# Second-order perturbation theory made rigorous with dressed annihilators: two C–H σ bonds and one lone pair of methoxyamine

Methoxyamine (CH₅NO, SMILES CON). Bond lengths in Å: C–H5, C–H6 1.09. We keep 6 electrons in 5 localized RHF/cc-pVDZ orbitals, and freeze the other 20. Filled in the mean field: 1 = sp(O), 2 = σ(C–H5), 3 = σ(C–H6). Empty: 4 = σ*(C–H5), 5 = σ*(C–H6). Only the repulsion integrals that round to at least 10 millihartree in size are kept, and the mean field of the others is included in h.

H = Σ h_pq E_pq + ½ Σ (pq|rs) (E_pq E_rs − δ_qr E_ps), where E_pq = a†_p↑ a_q↑ + a†_p↓ a_q↓. It is defined by these rounded integrals, in millihartree, with h_pq = h_qp and (pq|rs) = (qp|rs) = (rs|pq). Any others are zero.
h11 = −2739, h22 = −2674, h33 = −2674, h44 = −1828, h55 = −1828, h12 = 20, h13 = 20, h14 = −3, h15 = −3, h23 = −148, h24 = −251, h25 = −59, h34 = −59, h35 = −251, h45 = 18
(11|11) = 904, (11|22) = 254, (11|33) = 254, (11|44) = 265, (11|55) = 265, (22|22) = 703, (22|33) = 406, (22|44) = 633, (22|55) = 416, (33|33) = 703, (33|44) = 416, (33|55) = 633, (44|44) = 623, (44|55) = 424, (55|55) = 623
(23|23) = 16, (24|24) = 153, (25|25) = 20, (34|34) = 20, (35|35) = 153, (45|45) = 22
(11|14) = 30, (11|15) = 30, (11|24) = 38, (11|35) = 38, (11|45) = −17, (22|14) = −14, (22|23) = 19, (22|34) = 30, (22|35) = 95, (33|15) = −14, (33|23) = 19, (33|24) = 95, (33|25) = 30, (44|14) = −12, (44|23) = 12, (44|34) = 21, (44|35) = 101, (55|15) = −12, (55|23) = 12, (55|24) = 101, (55|25) = 21
(23|25) = 15, (23|34) = 15, (23|45) = 14, (24|35) = 41, (25|34) = 14, (25|45) = 18, (34|45) = 18

Proved bounds are rounded outwards, and the gaps between them come from the printed numbers. Means, estimates and other approximate numbers below are rounded one at a time, so a list of them can miss its exact total in the last digit, and one that shows as zero may just be small.

The aim is to bound the lowest energy E of 6 electrons from below. The plan, which follows Hastings, is to square operators that annihilate the ground state to first order in the repulsion. Write E12 for E_pq with p = 1 and q = 2, n1 = E11, T12 = E12 + E21, a1 = a_1↑ and |A|² = A†A.

## Normal order about the mean field

The mean-field determinant Φ = |22200⟩ has the energy −10240, which is worked out below. Let i and j run over its filled orbitals and a and b over its empty ones, and count holes and excited electrons by x1 = 2 − n1, x2 = 2 − n2, x3 = 2 − n3, x4 = n4 and x5 = n5. Then
H = −10240 + F + V + V† + W,
where V = ½ Σ (ia|jb) E_ai E_bj excites two electrons:
V = 76.5 E42² + 41 E42E53 + 10 E52² + 14 E52E43 + 10 E43² + 76.5 E53²
W is the rest of the repulsion, written with operators X_pq (p ≤ q) that give zero on Φ: the de-excitations E_ia, the T_ij and T_ab, and δn_p, which is n_p less its value in Φ. It is Σ (pq|rs) X_pq† X_rs, with a factor ½ on each term in which neither X is a de-excitation. That leaves a one-electron operator F. It is the Fock operator, measured from Φ,
819 x1 + 667 x2 + 667 x3 + 627 x4 + 627 x5 + 20 T12 + 20 T13 − T14 − T15 − 110 T23 + T25 + T34 − 16 T45
less the self-repulsion that W gives to a single hole or excited electron, which is ½ Σ_k (ik|kj) or ½ Σ_c (ac|cb), summed over the orbitals on its own side:
F = 367 x1 + 307.5 x2 + 307.5 x3 + 304.5 x4 + 304.5 x5 + 20 T12 + 20 T13 − T14 − T15 − 91 T23 + T25 + T34 − 16 T45

## A trial state

H is small enough to diagonalize numerically, so we use the ground state and its energy to choose a short trial state, allowing up to seven configurations and 26 determinants in all. For an upper bound, mix these configurations, where |2↑↓↑↓⟩ means a†_1↑ a†_1↓ a†_2↑ a†_3↓ a†_4↑ a†_5↓ acting on the vacuum, and so on:
φ1 = |22200⟩
φ2 = |22002⟩ + |20220⟩
φ3 = |2↑↑↓↓⟩ + |2↑↓↑↓⟩ − 2|2↑↓↓↑⟩ − 2|2↓↑↑↓⟩ + |2↓↑↓↑⟩ + |2↓↓↑↑⟩
φ4 = |22020⟩ + |20202⟩
The determinant |22200⟩ has the energy −2·2739 − 2·2674 − 2·2674 + 904 + 703 + 703 + 4·254 + 4·254 + 4·406 − 2·16 = −10240. By the Slater–Condon rules, the lower triangle of ⟨φi|H + 10240|φj⟩ is
φ1: 0
φ2: 306, 3376
φ3: −246, −324, 21576
φ4: 40, 76, 168, 4580
Take ψ = 100 φ1 − 9 φ2 + φ3 − φ4. Then ⟨ψ|H + 10240|ψ⟩ = −301524 and ⟨ψ|ψ⟩ = 10176, so E ≤ −10240 − 301524/10176 ≤ −10269.6.

For comparison, second-order perturbation theory lowers the energy by Σ (ia|jb)(2 (ia|jb) − (ib|ja))/(ε_a + ε_b − ε_i − ε_j). With the diagonal of the Fock matrix as ε, and one term for each set of orbitals, that is 23409/2588 + 5212/2588 + 400/2588 + 400/2588 + 23409/2588 ≈ 20.4. It is an estimate, and not a bound in either direction.

## Dropping the rest of the repulsion

W gives zero on Φ, so dropping it costs nothing at first order. But it has to be nonnegative, and the factor ½, or the rounding of the integrals, can spoil that. Here |E25|² has the coefficient 20, T45² has 11 and each of their cross terms 18, whose square is more than the product. Add a little of some |X|², and pay for that out of F, using |E_ia|² ≤ x_i + x_a, δn_p² ≤ 2 x_p, and T_pq² ≤ 2 x_p + 2 x_q for two filled or two empty orbitals. Where W has some to spare, it can give to F instead, because an integer q has q² ≥ ±q. We tune these amounts numerically for the best bound, together with the weights of the squares in the next section.

Since the δn add up to zero, δn5 can be eliminated, and an exact Cholesky factorization of the coefficients then shows that
W + δn1² + 10 δn4² + 10 δn5² + 21|E14|² + 21|E15|² + 3|E24|² + 30|E25|² + 30|E34|² + 3|E35|² + 3 T45² − 32 δn2² − 32 δn3² ≥ 0.
The terms after W are at most 44 x1 + x2 + x3 + 80 x4 + 80 x5, which comes out of F.

## Dressing the annihilators

To first order the ground state is (1 − ½ Σ t_iajb E_ai E_bj) Φ, for some amplitudes t. To that order it is annihilated by a_a + θ_a and by a_i† + θ_i, where
θ_a = Σ t_iajb a_i E_bj (summed over i, j, b) and θ_i = −Σ t_iajb a_a† E_bj (summed over a, j, b).
Square each of these with a weight w_p, and add its partner w_p |θ_p†|², and the same for spin down. The squares contain w_p x_p, which comes out of F. Their cross terms add up to exactly V + V† if
t_iajb = (ia|jb)/(w_i + w_a + w_j + w_b).
What remains is the anticommutator w_p (θ†θ + θθ†), in which the partner has cancelled the terms with six fermion operators. To bound it, expand θ = Σ c_m m, where each m is a different product of three operators that create holes or excited electrons. Each m†m + mm† is at most 1. If m and m′ have no factor in common, m† anticommutes with m′. If they share one or two factors, their cross terms are at most ½ |c c′| or |c c′| times the number of holes and excited electrons in the spin orbitals that they don't share.

The constants add up to the second-order formula with w_a in place of ε_a and −w_i in place of ε_i, so the weights should be as large as F allows. Its coefficients of x, after paying for W, are (323, 306.5, 306.5, 224.5, 224.5). There are as many holes as excited electrons, so a chemical potential can move any amount from one side to the other. Only the sums w_i + w_a matter, and the tightest limit is about w2 + w4 ≤ 531. It can be worth exceeding a limit, but then the leftover one-electron operator goes negative, and that is paid for below. To avoid that, some must also be kept back for the cross terms, and a term b T_pq between two filled or two empty orbitals needs the amounts kept back from them to have a product of about b² or more. We alternate between tuning and adjusting what is kept back for the cross terms, and stop after three adjustments. Tuning the weights numerically, together with the changes to W, gives
w1 = 0, w2 = 199, w3 = 199, w4 = 199, w5 = 199
The second-order formula then gives 23409/796 + 5212/796 + 400/796 + 400/796 + 23409/796 ≈ 66.4.
With Σ for the sum over the two spins, and rounding up,
θ2 = −(153/796) a4†E42 − (41/796) a4†E53 − (20/796) a5†E52 − (14/796) a5†E43
199 Σ (θ2†θ2 + θ2θ2†) ≤ 16.6 + 2.3 x2 + 2.7 x3 + 3.5 x4 + 3.8 x5
θ3 = −(14/796) a4†E52 − (20/796) a4†E43 − (41/796) a5†E42 − (153/796) a5†E53
199 Σ (θ3†θ3 + θ3θ3†) ≤ 16.6 + 2.7 x2 + 2.3 x3 + 3.8 x4 + 3.5 x5
θ4 = (153/796) a2E42 + (41/796) a2E53 + (14/796) a3E52 + (20/796) a3E43
199 Σ (θ4†θ4 + θ4θ4†) ≤ 16.6 + 3.5 x2 + 3.8 x3 + 2.3 x4 + 2.7 x5
θ5 = (20/796) a2E52 + (14/796) a2E43 + (41/796) a3E42 + (153/796) a3E53
199 Σ (θ5†θ5 + θ5θ5†) ≤ 16.6 + 3.8 x2 + 3.5 x3 + 2.7 x4 + 2.3 x5

Subtracting all this leaves the one-electron operator
323 x1 + 95.2 x2 + 95.2 x3 + 13.2 x4 + 13.2 x5 + 20 T12 + 20 T13 − T14 − T15 − 91 T23 + T25 + T34 − 16 T45
It is zero in Φ. Filling the lowest eigenvectors of its matrix, with their eigenvalues bounded in exact arithmetic, shows that it is never below −0.1. Hence
E ≥ −10240 − 16.6 − 16.6 − 16.6 − 16.6 − 0.1 = −10306.5

The lower bound is at most 36.9 below the upper bound. Evaluating each nonnegative part in ψ shows where that slack lies.

| part | slack |
| --- | --- |
| the squares of the dressed operators | 19.8 |
| their partners | 0.6 |
| the bounds on the anticommutators | 0.9 |
| the dropped W, and the bounds on the terms added to it | 11.7 |
| the leftover one-electron operator | 3.8 |
| rounding of the total and of the rows above | 0.1 |

We also tried keeping parts of |E24|² and |E35|² back from W and dressing them too, but tuning showed that little or nothing is worth keeping, so we stay with the simpler proof. For such a try we roughly estimate each de-excitation's gain, and take up to four, in the order of their orbitals, from those whose estimates are over 8% of the largest.

## Result

So −10306.5 ≤ E ≤ −10269.6 is proved for this Hamiltonian. The window is 36.9 millihartree wide, against the 29.6 by which the upper bound lies below the mean-field determinant. Diagonalizing in floating point gives E ≈ −10270.2, which isn't part of the proof.

# The same method for two C–H σ bonds of bicyclo[1.1.1]pentane

Bicyclo[1.1.1]pentane (C₅H₈, SMILES C1C2CC1C2, with its heavy atoms numbered from the left). Bond lengths in Å: C1–H6, C1–H7 1.09. We keep 4 electrons in 4 localized RHF/6-31G* orbitals, and freeze the other 34. Filled in the mean field: 1 = σ(C1–H6), 2 = σ(C1–H7). Empty: 3 = σ*(C1–H6), 4 = σ*(C1–H7).

H = Σ h_pq E_pq + ½ Σ (pq|rs) (E_pq E_rs − δ_qr E_ps), where E_pq = a†_p↑ a_q↑ + a†_p↓ a_q↓. It is defined by these rounded integrals, in millihartree, with h_pq = h_qp and (pq|rs) = (qp|rs) = (rs|pq). Any others are zero.
h11 = −2146, h22 = −2146, h33 = −1264, h44 = −1264, h12 = −140, h13 = −179, h14 = −53, h23 = −53, h24 = −179, h34 = −45
(11|11) = 698, (11|22) = 401, (11|33) = 643, (11|44) = 418, (22|22) = 698, (22|33) = 418, (22|44) = 643, (33|33) = 644, (33|44) = 434, (44|44) = 644
(12|12) = 15, (13|13) = 157, (14|14) = 21, (23|23) = 21, (24|24) = 157, (34|34) = 23
(11|12) = 17, (11|13) = 2, (11|14) = 1, (11|23) = 31, (11|24) = 96, (11|34) = 8, (22|12) = 17, (22|13) = 96, (22|14) = 31, (22|23) = 1, (22|24) = 2, (22|34) = 8, (33|12) = 12, (33|13) = −1, (33|14) = −1, (33|23) = 22, (33|24) = 105, (33|34) = 1, (44|12) = 12, (44|13) = 105, (44|14) = 22, (44|23) = −1, (44|24) = −1, (44|34) = 1
(12|13) = 10, (12|14) = 15, (12|23) = 15, (12|24) = 10, (12|34) = 14, (13|14) = 5, (13|23) = −5, (13|24) = 42, (13|34) = −7, (14|23) = 13, (14|24) = −5, (14|34) = 18, (23|24) = 5, (23|34) = 18, (24|34) = −7

The aim is to bound the lowest energy E of 4 electrons from below.

## Normal order about the mean field

The mean-field determinant Φ = |2200⟩ has the energy −5614, which is worked out below. Let i and j run over its filled orbitals and a and b over its empty ones, and count holes and excited electrons by x1 = 2 − n1, x2 = 2 − n2, x3 = n3 and x4 = n4. Then
H = −5614 + F + V + V† + W,
where V = ½ Σ (ia|jb) E_ai E_bj excites two electrons:
V = 78.5 E31² + 5 E31E41 − 5 E31E32 + 42 E31E42 + 10.5 E41² + 13 E41E32 − 5 E41E42 + 10.5 E32² + 5 E32E42 + 78.5 E42²
W is the rest of the repulsion, written with operators X_pq (p ≤ q) that give zero on Φ: the de-excitations E_ia, the T_ij and T_ab, and δn_p, which is n_p less its value in Φ. That leaves a one-electron operator F. It is the Fock operator, measured from Φ,
661 x1 + 661 x2 + 680 x3 + 680 x4 − 106 T12 − 23 T34
less the self-repulsion that W gives to a single hole or excited electron, which is ½ Σ_k (ik|kj) or ½ Σ_c (ac|cb), summed over the orbitals on its own side:
F = 304.5 x1 + 304.5 x2 + 346.5 x3 + 346.5 x4 − 89 T12 − 24 T34

## A trial state

H is small enough to diagonalize numerically, so we use the ground state and its energy to choose a short trial state, allowing up to seven configurations and 26 determinants in all. For an upper bound, mix these configurations, where |↑↓20⟩ means a†_1↑ a†_2↓ a†_3↑ a†_3↓ acting on the vacuum, and so on:
φ1 = |2200⟩
φ2 = |2002⟩ + |0220⟩
φ3 = |↑↑↓↓⟩ + |↑↓↑↓⟩ − 2|↑↓↓↑⟩ − 2|↓↑↑↓⟩ + |↓↑↓↑⟩ + |↓↓↑↑⟩
φ4 = |↑↓20⟩ − |↓↑20⟩ + |↑↓02⟩ − |↓↑02⟩
φ5 = |2020⟩ + |0202⟩
The determinant |2200⟩ has the energy −2·2146 − 2·2146 + 698 + 698 + 4·401 − 2·15 = −5614. By the Slater–Condon rules, the lower triangle of ⟨φi|H + 5614|φj⟩ is
φ1: 0
φ2: 314, 3532
φ3: −252, −336, 22620
φ4: 20, −376, −396, 7284
φ5: 42, 76, 168, −376, 4788
Take ψ = 100 φ1 − 9 φ2 + φ3 − φ4 − φ5. Then ⟨ψ|H + 5614|ψ⟩ = −306864 and ⟨ψ|ψ⟩ = 10180, so E ≤ −5614 − 306864/10180 ≤ −5644.1.

For comparison, second-order perturbation theory lowers the energy by Σ (ia|jb)(2 (ia|jb) − (ib|ja))/(ε_a + ε_b − ε_i − ε_j). With the diagonal of the Fock matrix as ε, and one term for each set of orbitals, that is 24649/2682 + 50/2682 + 50/2682 + 5548/2682 + 441/2682 + 50/2682 + 441/2682 + 50/2682 + 24649/2682 ≈ 20.9.

## Dropping the rest of the repulsion

W gives zero on Φ, so dropping it costs nothing at first order. But it has to be nonnegative, and the factor ½, or the rounding of the integrals, can spoil that. Here |E14|² has the coefficient 21, T34² has 11.5 and each of their cross terms 18, whose square is more than the product. Add a little of some |X|², and pay for that out of F, using |E_ia|² ≤ x_i + x_a, δn_p² ≤ 2 x_p, and T_pq² ≤ 2 x_p + 2 x_q for two filled or two empty orbitals. Where W has some to spare, it can give to F instead, because an integer q has q² ≥ ±q.

Since the δn add up to zero, δn4 can be eliminated, and an exact Cholesky factorization of the coefficients then shows that
W + 9 δn3² + 9 δn4² + 6 T12² + 17|E14|² + 17|E23|² + 5 T34² − 30 δn1² − 30 δn2² ≥ 0.
The terms after W are at most −x1 − x2 + 45 x3 + 45 x4, which comes out of F.

## Dressing the annihilators

The constants add up to the second-order formula with w_a in place of ε_a and −w_i in place of ε_i, so the weights should be as large as F allows. Its coefficients of x, after paying for W, are (305.5, 305.5, 301.5, 301.5). Only the sums w_i + w_a matter, and the tightest limit is about w1 + w3 ≤ 607. It can be worth exceeding a limit, but then the leftover one-electron operator goes negative, and that is paid for below. Tuning the weights numerically, together with the changes to W, gives
w1 = 233, w2 = 233, w3 = 233, w4 = 233
The second-order formula then gives 24649/932 + 50/932 + 50/932 + 5548/932 + 441/932 + 50/932 + 441/932 + 50/932 + 24649/932 ≈ 60.0.
With Σ for the sum over the two spins, and rounding up,
θ1 = −(157/932) a3†E31 − (5/932) a3†E41 + (5/932) a3†E32 − (42/932) a3†E42 − (5/932) a4†E31 − (21/932) a4†E41 − (13/932) a4†E32 + (5/932) a4†E42
233 Σ (θ1†θ1 + θ1θ1†) ≤ 15.1 + 2.4 x1 + 2.9 x2 + 3.9 x3 + 4.1 x4
θ2 = (5/932) a3†E31 − (13/932) a3†E41 − (21/932) a3†E32 − (5/932) a3†E42 − (42/932) a4†E31 + (5/932) a4†E41 − (5/932) a4†E32 − (157/932) a4†E42
233 Σ (θ2†θ2 + θ2θ2†) ≤ 15.1 + 2.9 x1 + 2.4 x2 + 4.1 x3 + 3.9 x4
θ3 = (157/932) a1E31 + (5/932) a1E41 − (5/932) a1E32 + (42/932) a1E42 − (5/932) a2E31 + (13/932) a2E41 + (21/932) a2E32 + (5/932) a2E42
233 Σ (θ3†θ3 + θ3θ3†) ≤ 15.1 + 3.9 x1 + 4.1 x2 + 2.4 x3 + 2.9 x4
θ4 = (5/932) a1E31 + (21/932) a1E41 + (13/932) a1E32 − (5/932) a1E42 + (42/932) a2E31 − (5/932) a2E41 + (5/932) a2E32 + (157/932) a2E42
233 Σ (θ4†θ4 + θ4θ4†) ≤ 15.1 + 4.1 x1 + 3.9 x2 + 2.9 x3 + 2.4 x4

Subtracting all this leaves the one-electron operator
59.2 x1 + 59.2 x2 + 55.2 x3 + 55.2 x4 − 89 T12 − 24 T34
It is zero in Φ. Filling the lowest eigenvectors of its matrix, with their eigenvalues bounded in exact arithmetic, shows that it is never below 0. Hence
E ≥ −5614 − 15.1 − 15.1 − 15.1 − 15.1 = −5674.4

The lower bound is at most 30.3 below the upper bound.

| part | slack |
| --- | --- |
| the squares of the dressed operators | 14.2 |
| their partners | 0.5 |
| the bounds on the anticommutators | 1.4 |
| the dropped W, and the bounds on the terms added to it | 10.7 |
| the leftover one-electron operator | 3.4 |
| rounding of the total and of the rows above | 0.1 |

We also tried keeping parts of |E13|² and |E24|² back from W and dressing them too, but that raised the bound by only about 0.8, so we stay with the simpler proof.

## Result

So −5674.4 ≤ E ≤ −5644.1 is proved for this Hamiltonian. The window is 30.3 millihartree wide, against the 30.1 by which the upper bound lies below the mean-field determinant. Diagonalizing in floating point gives E ≈ −5644.6, which isn't part of the proof.

# The same method for one Si–H σ bond and one Si–O σ bond of the molecule O[SiH](Cl)Cl

The molecule Cl₂H₂OSi (SMILES O[SiH](Cl)Cl, with its heavy atoms numbered from the left). Bond lengths in Å: O–Si 1.62; Si–H6 1.45. We keep 4 electrons in 4 localized RHF/6-31G* orbitals, and freeze the other 54. Filled in the mean field: 1 = σ(O–Si), 2 = σ(Si–H6). Empty: 3 = σ*(O–Si), 4 = σ*(Si–H6).

H = Σ h_pq E_pq + ½ Σ (pq|rs) (E_pq E_rs − δ_qr E_ps), where E_pq = a†_p↑ a_q↑ + a†_p↓ a_q↓. It is defined by these rounded integrals, in millihartree, with h_pq = h_qp and (pq|rs) = (qp|rs) = (rs|pq). Any others are zero.
h11 = −2424, h22 = −1766, h33 = −1123, h44 = −1065, h12 = −70, h13 = −87, h14 = 6, h23 = 70, h24 = −16, h34 = 116
(11|11) = 848, (11|22) = 275, (11|33) = 482, (11|44) = 307, (22|22) = 602, (22|33) = 322, (22|44) = 514, (33|33) = 389, (33|44) = 329, (44|44) = 483
(12|12) = 3, (13|13) = 90, (14|14) = 11, (23|23) = 24, (24|24) = 117, (34|34) = 32
(11|12) = 7, (11|13) = 138, (11|14) = −43, (11|23) = −40, (11|24) = 43, (11|34) = −69, (22|12) = −6, (22|13) = −28, (22|14) = 24, (22|23) = 3, (22|24) = −69, (22|34) = −7, (33|12) = 6, (33|13) = 32, (33|14) = −10, (33|23) = −10, (33|24) = 43, (33|34) = −20, (44|12) = −3, (44|13) = −19, (44|14) = 17, (44|23) = 2, (44|24) = −59, (44|34) = −6
(12|13) = −5, (12|14) = 2, (12|23) = −6, (12|24) = 10, (12|34) = −5, (13|14) = −24, (13|23) = −2, (13|24) = −6, (13|34) = −13, (14|23) = −3, (14|24) = −4, (14|34) = −1, (23|24) = −2, (23|34) = 23, (24|34) = 1

The aim is to bound the lowest energy E of 4 electrons from below.

## Normal order about the mean field

The mean-field determinant Φ = |2200⟩ has the energy −5836, which is worked out below. Let i and j run over its filled orbitals and a and b over its empty ones, and count holes and excited electrons by x1 = 2 − n1, x2 = 2 − n2, x3 = n3 and x4 = n4. Then
H = −5836 + F + V + V† + W,
where V = ½ Σ (ia|jb) E_ai E_bj excites two electrons:
V = 45 E31² − 24 E31E41 − 2 E31E32 − 6 E31E42 + 5.5 E41² − 3 E41E32 − 4 E41E42 + 12 E32² − 2 E32E42 + 58.5 E42²
W is the rest of the repulsion, written with operators X_pq (p ≤ q) that give zero on Φ: the de-excitations E_ia, the T_ij and T_ab, and δn_p, which is n_p less its value in Φ. That leaves a one-electron operator F. It is the Fock operator, measured from Φ,
1029 x1 + 617 x2 + 371 x3 + 449 x4 − 69 T12 + T13 + T14 − 2 T23 − T24 − 10 T34
less the self-repulsion that W gives to a single hole or excited electron, which is ½ Σ_k (ik|kj) or ½ Σ_c (ac|cb), summed over the orbitals on its own side:
F = 603.5 x1 + 314.5 x2 + 160.5 x3 + 191.5 x4 − 68.5 T12 + T13 + T14 − 2 T23 − T24 + 3 T34

## A trial state

H is small enough to diagonalize numerically, so we use the ground state and its energy to choose a short trial state, allowing up to seven configurations and 26 determinants in all. For an upper bound, mix these configurations, where |02↑↓⟩ means a†_2↑ a†_2↓ a†_3↑ a†_4↓ acting on the vacuum, and so on:
φ1 = |2200⟩
φ2 = |2002⟩
φ3 = |0220⟩
φ4 = |02↑↓⟩ − |02↓↑⟩
φ5 = |2020⟩
The determinant |2200⟩ has the energy −2·2424 − 2·1766 + 848 + 602 + 4·275 − 2·3 = −5836. By the Slater–Condon rules, the lower triangle of ⟨φi|H + 5836|φj⟩ is
φ1: 0
φ2: 117, 1395
φ3: 90, 0, 2289
φ4: −48, 0, 168, 5220
φ5: 24, 32, 3, 0, 1727
Take ψ = 100 φ1 − 8 φ2 − 4 φ3 + φ4 − φ5. Then ⟨ψ|H + 5836|ψ⟩ = −141557 and ⟨ψ|ψ⟩ = 10083, so E ≤ −5836 − 141557/10083 ≤ −5850.0.

For comparison, second-order perturbation theory lowers the energy by Σ (ia|jb)(2 (ia|jb) − (ib|ja))/(ε_a + ε_b − ε_i − ε_j). With the diagonal of the Fock matrix as ε, and one term for each set of orbitals, that is 8100/2800 + 1152/2878 + 8/2388 + 108/2466 + 121/2956 + 32/2544 + 576/1976 + 8/2054 + 13689/2132 ≈ 10.1.

## Dropping the rest of the repulsion

W gives zero on Φ, so dropping it costs nothing at first order. But it has to be nonnegative, and the factor ½, or the rounding of the integrals, can spoil that. Here |E23|² has the coefficient 24, T34² has 16 and each of their cross terms 23, whose square is more than the product. Add a little of some |X|², and pay for that out of F, using |E_ia|² ≤ x_i + x_a, δn_p² ≤ 2 x_p, and T_pq² ≤ 2 x_p + 2 x_q for two filled or two empty orbitals. Where W has some to spare, it can give to F instead, because an integer q has q² ≥ ±q.

Since the δn add up to zero, δn4 can be eliminated, and an exact Cholesky factorization of the coefficients then shows that
W + 10 δn3² + 6 δn4² + 2 T12² + 43|E13|² + 21|E14|² + 24|E23|² + 11|E24|² − 12 δn1² − 30 δn2² ≥ 0.
The terms after W are at most 56 x1 + 9 x2 + 87 x3 + 44 x4, which comes out of F.

## Dressing the annihilators

The constants add up to the second-order formula with w_a in place of ε_a and −w_i in place of ε_i, so the weights should be as large as F allows. Its coefficients of x, after paying for W, are (547.5, 305.5, 73.5, 147.5). Only the sums w_i + w_a matter, and the tightest limit is about w2 + w3 ≤ 379. It can be worth exceeding a limit, but then the leftover one-electron operator goes negative, and that is paid for below. Tuning the weights numerically, together with the changes to W, gives
w1 = 332, w2 = 155, w3 = 155, w4 = 239
The second-order formula then gives 8100/974 + 1152/1058 + 8/797 + 108/881 + 121/1142 + 32/965 + 576/620 + 8/704 + 13689/788 ≈ 28.0.
With Σ for the sum over the two spins, and rounding up,
θ1 = −(90/974) a3†E31 + (24/1058) a3†E41 + (2/797) a3†E32 + (6/881) a3†E42 + (24/1058) a4†E31 − (11/1142) a4†E41 + (3/881) a4†E32 + (4/965) a4†E42
332 Σ (θ1†θ1 + θ1θ1†) ≤ 6.5 + 0.5 x1 + 0.5 x2 + 2.4 x3 + 2.4 x4
θ2 = (2/797) a3†E31 + (3/881) a3†E41 − (24/620) a3†E32 + (2/704) a3†E42 + (6/881) a4†E31 + (4/965) a4†E41 + (2/704) a4†E32 − (117/788) a4†E42
155 Σ (θ2†θ2 + θ2θ2†) ≤ 7.4 + 0.4 x1 + 0.4 x2 + 1.3 x3 + 1.3 x4
θ3 = (90/974) a1E31 − (24/1058) a1E41 − (2/797) a1E32 − (6/881) a1E42 − (2/797) a2E31 − (3/881) a2E41 + (24/620) a2E32 − (2/704) a2E42
155 Σ (θ3†θ3 + θ3θ3†) ≤ 3.3 + 0.9 x1 + 0.9 x2 + 0.5 x3 + 0.6 x4
θ4 = −(24/1058) a1E31 + (11/1142) a1E41 − (3/881) a1E32 − (4/965) a1E42 − (6/881) a2E31 − (4/965) a2E41 − (2/704) a2E32 + (117/788) a2E42
239 Σ (θ4†θ4 + θ4θ4†) ≤ 10.9 + 1.1 x1 + 1.1 x2 + 0.5 x3 + 0.5 x4

Subtracting all this leaves the one-electron operator
212.6 x1 + 147.6 x2 − 86.2 x3 − 96.3 x4 − 68.5 T12 + T13 + T14 − 2 T23 − T24 + 3 T34
It is zero in Φ. Filling the lowest eigenvectors of its matrix, with their eigenvalues bounded in exact arithmetic, shows that it is never below −0.9. Hence
E ≥ −5836 − 6.5 − 7.4 − 3.3 − 10.9 − 0.9 = −5865

The lower bound is at most 15.0 below the upper bound.

| part | slack |
| --- | --- |
| the squares of the dressed operators | 7.5 |
| their partners | 0.1 |
| the bounds on the anticommutators | 0.3 |
| the dropped W, and the bounds on the terms added to it | 5.0 |
| the leftover one-electron operator | 2.0 |
| rounding of the total and of the rows above | 0.1 |

We also tried keeping parts of |E13|² and |E24|² back from W and dressing them too, but tuning showed that little or nothing is worth keeping, so we stay with the simpler proof.

## Result

So −5865.0 ≤ E ≤ −5850.0 is proved for this Hamiltonian. The window is 15.0 millihartree wide, against the 14 by which the upper bound lies below the mean-field determinant. Diagonalizing in floating point gives E ≈ −5850.4, which isn't part of the proof.